Cutting planes from counting electrons and coupling spins: 9 electrons in 9 orbitals of CH₃CH₂···H···F with H1 1.49 Å from C2 and 1.05 Å from F

The reacting complex CH₃CH₂···H···F, with H1 1.49 Å from C2 and 1.05 Å from F, in a straight line. Its heavy atoms lie in the xy plane. Bond lengths in Å: C2–C3 1.52. We keep 9 electrons in 9 localized ROHF/cc-pVDZ orbitals of the doublet, and freeze the other 18. Filled in the mean field: 1 = σ(H1–F), 2 = σ(C2–C3), 3 = pz(F), 4 = p(F). Half filled: 5 = sp(C2). Empty: 6 = σ*(C2–C3), 7 = σ*(C2–H1–F), 8 = outer p(F), 9 = outer pz(F). Outer orbitals lie beyond the valence shells.

H = Σ h_pq E_pq + ½ Σ (pq|rs)(E_pq E_rs − δ_qr E_ps), where E_pq = a_p†a_q + b_p†b_q, and a and b annihilate up and down electrons. Our bounds are for this finite model, defined by these rounded integrals, with h_pq = h_qp, (pq|rs) = (qp|rs) = (rs|pq) and all others zero. Repulsion integrals under 15 were replaced by their mean field. All energies are in millihartree.
h11 = −5322, h22 = −3072, h33 = −5051, h44 = −5051, h55 = −3205, h66 = −2090, h77 = −3581, h88 = −3037, h99 = −3035, h12 = −27, h15 = 516, h17 = −573, h24 = −6, h25 = −149, h26 = −206, h27 = −33, h28 = 18, h39 = 1046, h48 = 1043, h56 = −25, h57 = 545, h67 = −9, h68 = −26, h78 = 3
(11|11) = 847, (11|22) = 232, (11|33) = 710, (11|44) = 710, (11|55) = 380, (11|66) = 224, (11|77) = 652, (11|88) = 614, (11|99) = 616, (22|22) = 696, (22|33) = 185, (22|44) = 186, (22|55) = 431, (22|66) = 624, (22|77) = 310, (22|88) = 191, (22|99) = 188, (33|33) = 885, (33|44) = 798, (33|55) = 304, (33|66) = 180, (33|77) = 517, (33|88) = 671, (33|99) = 735, (44|44) = 885, (44|55) = 304, (44|66) = 181, (44|77) = 517, (44|88) = 731, (44|99) = 675, (55|55) = 534, (55|66) = 424, (55|77) = 450, (55|88) = 292, (55|99) = 291, (66|66) = 614, (66|77) = 302, (66|88) = 185, (66|99) = 182, (77|77) = 628, (77|88) = 471, (77|99) = 472, (88|88) = 647, (88|99) = 594, (99|99) = 654
(13|13) = 55, (14|14) = 55, (15|15) = 65, (17|17) = 154, (18|18) = 24, (19|19) = 24, (25|25) = 31, (26|26) = 146, (34|34) = 44, (37|37) = 20, (38|38) = 19, (39|39) = 180, (47|47) = 20, (48|48) = 179, (49|49) = 19, (56|56) = 26, (57|57) = 90, (78|78) = 26, (79|79) = 25, (89|89) = 29
(11|15) = −124, (11|17) = 77, (11|25) = 28, (11|26) = 28, (11|39) = −169, (11|48) = −169, (11|57) = −138, (22|15) = 50, (22|17) = −19, (22|25) = −16, (22|27) = 18, (22|28) = −18, (22|56) = 21, (22|57) = 90, (33|15) = −142, (33|17) = 158, (33|25) = 18, (33|26) = 16, (33|39) = −244, (33|48) = −216, (33|57) = −131, (44|15) = −142, (44|17) = 157, (44|25) = 18, (44|26) = 16, (44|39) = −217, (44|48) = −244, (44|57) = −131, (55|15) = 47, (55|17) = −21, (55|25) = 35, (55|26) = 92, (55|27) = 15, (55|39) = −30, (55|48) = −30, (55|57) = 65, (66|15) = 49, (66|17) = −17, (66|25) = −19, (66|28) = −16, (66|57) = 92, (77|15) = −28, (77|17) = −29, (77|25) = 35, (77|26) = 57, (77|39) = −96, (77|48) = −96, (77|57) = −69, (88|15) = −107, (88|17) = 112, (88|25) = 18, (88|26) = 17, (88|39) = −166, (88|48) = −179, (88|57) = −106, (99|15) = −109, (99|17) = 114, (99|25) = 18, (99|26) = 17, (99|39) = −181, (99|48) = −167, (99|57) = −108
(13|35) = −15, (13|37) = 25, (13|79) = −32, (14|45) = −15, (14|47) = 25, (14|78) = −32, (15|17) = −75, (15|26) = 15, (15|39) = 62, (15|48) = 61, (15|57) = 48, (17|39) = −97, (17|48) = −97, (17|57) = −18, (18|47) = −18, (19|37) = −18, (25|26) = 21, (25|56) = 15, (26|56) = −21, (26|57) = 35, (34|89) = 30, (38|49) = 19, (39|48) = 142, (39|57) = 46, (48|57) = 45

How far can a lower bound on the energy E of the lowest doublet be raised by linear inequalities that can be derived by hand, with no new matrix conditions? The variational 2-RDM (two-electron reduced density matrix) lower bound, or bootstrap, is a semidefinite program. Its unknowns are the one- and two-body moments (expectation values), and it minimizes ⟨H⟩ under conditions that the true state meets. The moments that it finds, the minimizer, need not be those of any state. They can be taken real, and averaged over spin rotations and the changes of orbitals' signs that leave H unchanged. For an open shell, averaging over rotations makes the program smaller but the bound weaker. We start with the sum rules ⟨N⟩ = 9, ⟨E_pq N⟩ = 9⟨E_pq⟩ and ⟨S²⟩ = ¾, and with ⟨O†O⟩ ≥ 0 for every O that removes two electrons (the P condition), adds two (Q) or moves one (G). At each step we try several further conditions, and keep the cheapest that gains at least two thirds as much as the best.

For orbital 1, say, α1 = a1†a1, β1 = b1†b1, α1′ = 1 − α1, n1 = E11, m1 = 2 − n1, S1 is its spin, and s1 and d1 project on single and double occupation. A configuration lists the number of electrons in each orbital. The upper bound comes from a trial state, here the lowest doublet eigenvector, at −23258.745. Its main configurations, with their weights rounded down, are 222210000 96.5%, 202212000 0.62%, 221110011 0.43%, 022210200 0.41%, 122210100 0.27%, 222010020 0.24%. Numbers are computed in floating point unless they are called proved. Proved bounds are rounded outwards. Unproved energies and gains can be off by 1 in their last digit, as we round them so that they add up. Working uses the printed numbers, an expectation value given without working uses the unrounded moments, and a 0 may be a small number rounded.

Step 1. P, Q and G give −23269.992, which leaves a gap of 11.247. We show a few of the moments, rounded, in units of 10⁻⁴. We mostly pick ones that differ a lot from the trial state's, or that a test below depends on.
moment | meaning | trial state | minimizer
d7 | σ*(C2–H1–F) doubly occupied | 46 | 106
m1n7 | holes in σ(H1–F) times electrons in σ*(C2–H1–F) | 282 | 443
m2m4 | holes in σ(C2–C3) times holes in p(F) | 2 | 243
S3·S5 | spin correlation of pz(F) and sp(C2) | 0 | 35
S4·S5 | spin correlation of p(F) and sp(C2) | 0 | 37
S5·S7 | spin correlation of sp(C2) and σ*(C2–H1–F) | −22 | −105
E71 | an electron from σ(H1–F) to σ*(C2–H1–F) | −179 | −144
Against the trial state, the minimizer changes the terms of H that move no electrons by +15.64. Among the others, it saves most on moving an electron from σ(H1–F) to σ*(C2–H1–F) (−4.65), then a pair from σ(H1–F) to σ*(C2–H1–F) (−4.16), then an electron from sp(C2) to σ*(C2–H1–F) (−3.75).

To find the numbered tests, we scan thousands of simple inequalities at the minimizer, and pick a few that it breaks, favouring short ones with a large estimated gain. For contrast, we sometimes add one that it meets.

(1) X = α5 + α7 − α1′ takes integer values, so X(X − 1) ≥ 0.
⟨½X(X − 1)⟩ = ⟨α1′ − α1′α5 − α1′α7 + α5α7⟩ = 135 − 78 − 116 + 8 = −51, which is impossible. The trial state gives 2.9.

(2) W = 2 S5·S7 + S1·S7 vanishes unless σ*(C2–H1–F) has an unpaired electron. If only orbital 5 has one too, W ≥ −3/2, and if only 1 has, W ≥ −¾. If both have, W is ¾ in the quartet and −¾ ± ½√3 in the doublets. So, rounding down, W ≥ −(13/8) s7.
⟨(13/8) s7 + 2 S5·S7 + S1·S7⟩ = (13/8)(34) + 2(−105) + (−15) ≈ −170, which is impossible. The trial state gives 102. Mixing in 170/272 ≈ 62% of the trial state would repair it, so alone it can close at most that much of the gap.

(3) Let T = S1 + S5 + S7, the spin of σ(H1–F), sp(C2) and σ*(C2–H1–F), and R = S − T. They must couple to spin ½, so T·S = ½(S² + T² − R²) is 0 if T² = 0, and otherwise has these ranges: T² = ¾, −¼ to ¾; T² = 2, −½ to 1; T² = 15/4, −¾ to 5/4. So T² − T·S ≥ 0.
⟨T·R⟩ = ⟨S1·S2 + S1·S3 + S1·S4 + S1·S6 + S1·S8 + S1·S9 + S2·S5 + S3·S5 + S4·S5 + S5·S6 + S5·S8 + S5·S9 + S2·S7 + S3·S7 + S4·S7 + S6·S7 + S7·S8 + S7·S9⟩ = 0 + (−10) + (−11) + (−1) + 13 + 9 + 12 + 35 + 37 + 9 + 20 + 22 + (−3) + 9 + 8 + 3 + (−12) + (−10) = 130
With T·S = T² + T·R, ⟨T² − T·S⟩ = ⟨−T·R⟩ = −130, which is impossible. The trial state gives 16.1.

A condition's cost is its number of Lagrange multipliers: one for an equation or inequality, and r(r + 1)/2 for each spin block with r rows, which makes 10044 for P, Q and G. Its gain is the rise in the bound when we add it and solve again.
condition | cost | gain
(1) alone | 1 | 1.816
(2) alone | 1 | 0.758
(3) alone | 1 | 0.925
(1), (2) and (3) | 3 | 1.848
(1) for every choice of orbitals | 84 | 2.393
(3) for every choice of orbitals | 84 | 1.252
We keep (1) alone, and the gap falls to 9.431.

Step 2.
moment | meaning | trial state | minimizer
m1n8 | holes in σ(H1–F) times electrons in outer p(F) | 39 | 109
m1n9 | holes in σ(H1–F) times electrons in outer pz(F) | 39 | 94
m2m4 | holes in σ(C2–C3) times holes in p(F) | 2 | 235
m4n6 | holes in p(F) times electrons in σ*(C2–C3) | 2 | 223
E71² | a pair from σ(H1–F) to σ*(C2–H1–F) | −1301 | −1546

(4) X = α1′ + α3′ + α4′ − α8 − α9 takes integer values, so X(X − 1) ≥ 0.
⟨½X(X − 1)⟩ = ⟨α8 + α9 + α1′α3′ + α1′α4′ − α1′α8 − α1′α9 + α3′α4′ − α3′α8 − α3′α9 − α4′α8 − α4′α9 + α8α9⟩ = 74 + 73 + 11 + 11 − 23 − 21 + 9 − 12 − 73 − 73 − 12 + 9 = −27, which is impossible. The trial state gives 0.

(5) Let F be the part of H on σ(C2–C3) and p(F), with the mean field of electrons outside (2 in orbital 1, 2 in orbital 3, 1 in orbital 5), which makes h22 = −1822.5, h44 = −1830 and h24 = −6.
Diagonalizing it for each number of electrons and spin that can occur there, and rounding down to eighths, shows that F is at least: (0, 0) 0, (1, ½) −1833.375, (2, 0) −3466.75, (2, 1) −3466.5, (3, ½) −4407.25, (4, 0) −4980.
With X = n2 + n4 − 4, it follows that F ≥ L = −4980 − 268 X + 244 X². This is a subsystem constraint.
As plain numbers, the minimizer has ⟨F⟩ = −4942.18, ⟨X⟩ = −0.0368 and ⟨X²⟩ = 0.1078, so ⟨F − L⟩ = −4942.18 + 4980 + 268(−0.0368) − 244(0.1078) ≈ 1.65, so it holds. The trial state gives 6.91.

condition | cost | gain
(4) alone | 1 | 0.598
(3) alone | 1 | 0.032
(3) for every choice of orbitals | 84 | 0.032
The last addition has cut the gain of (3) from 0.925 to 0.032. We keep (4) alone, and the gap falls to 8.833.

Step 3.
moment | meaning | trial state | minimizer
m1n8 | holes in σ(H1–F) times electrons in outer p(F) | 39 | 102
m1n9 | holes in σ(H1–F) times electrons in outer pz(F) | 39 | 103
m2m4 | holes in σ(C2–C3) times holes in p(F) | 2 | 206
m4n6 | holes in p(F) times electrons in σ*(C2–C3) | 2 | 201
E71² | a pair from σ(H1–F) to σ*(C2–H1–F) | −1301 | −1564

(6) X = α1′ + β3′ + β4′ − β8 − β9 takes integer values, so X(X − 1) ≥ 0.
⟨½X(X − 1)⟩ = ⟨β8 + β9 + α1′β3′ + α1′β4′ − α1′β8 − α1′β9 + β3′β4′ − β3′β8 − β3′β9 − β4′β8 − β4′β9 + β8β9⟩ = 73 + 73 + 23 + 23 − 29 − 29 + 9 − 12 − 73 − 73 − 12 + 11 = −16, which is impossible. The trial state gives 3.3. So alone it can close at most 16/19.3 ≈ 83% of the gap.

condition | cost | gain
(6) alone | 1 | 0.229
(3) alone | 1 | 0.000
(3) for every choice of orbitals | 84 | 0.026
We keep (6) alone, and the gap falls to 8.604.

In one more step we solve with 5 conditions, but the one that we would keep narrows the gap by under 1%. We stop without it.

Erdahl's T1 condition is ⟨O†O + OO†⟩ ≥ 0 for any sum O of products of three annihilators. The three-body terms cancel. T2 is like T1, but for products of a creator followed by two annihilators. T2′ extends T2 by letting each of its two squares add its own single annihilators, on any of the same orbitals, to O.
These three additions cost 3, and close 23% of the gap. Leaving out each addition in turn would lose 1.834, 0.490 and 0.229. For comparison, P, Q and G would leave 3.912 with all of T1 at a cost of 32490, or 0.348 with all of T2′ at a cost of 332028. On top of all of T2′, our inequalities would add next to nothing.

For the member of the multiplet with Sz = S, which S₊ annihilates, instead of the average over rotations, P, Q and G alone would cost 29151 and leave an energy gap of 4.465.

For the conditions that we kept, the Lagrange multipliers write H as a constant plus terms with nonnegative expectation values (a sum-of-squares certificate, too long to print). Rounding them and the trial state, checking in exact arithmetic and rounding the result outwards proves −23267.350 ≤ E ≤ −23258.745.
Evaluating the certificate in the trial state shows where the remaining gap is, rounded so as to add up: 1.197 in P, 0.814 in Q, 6.342 in G, 0.175 in (1), 0.001 in (4) and 0.075 in (6).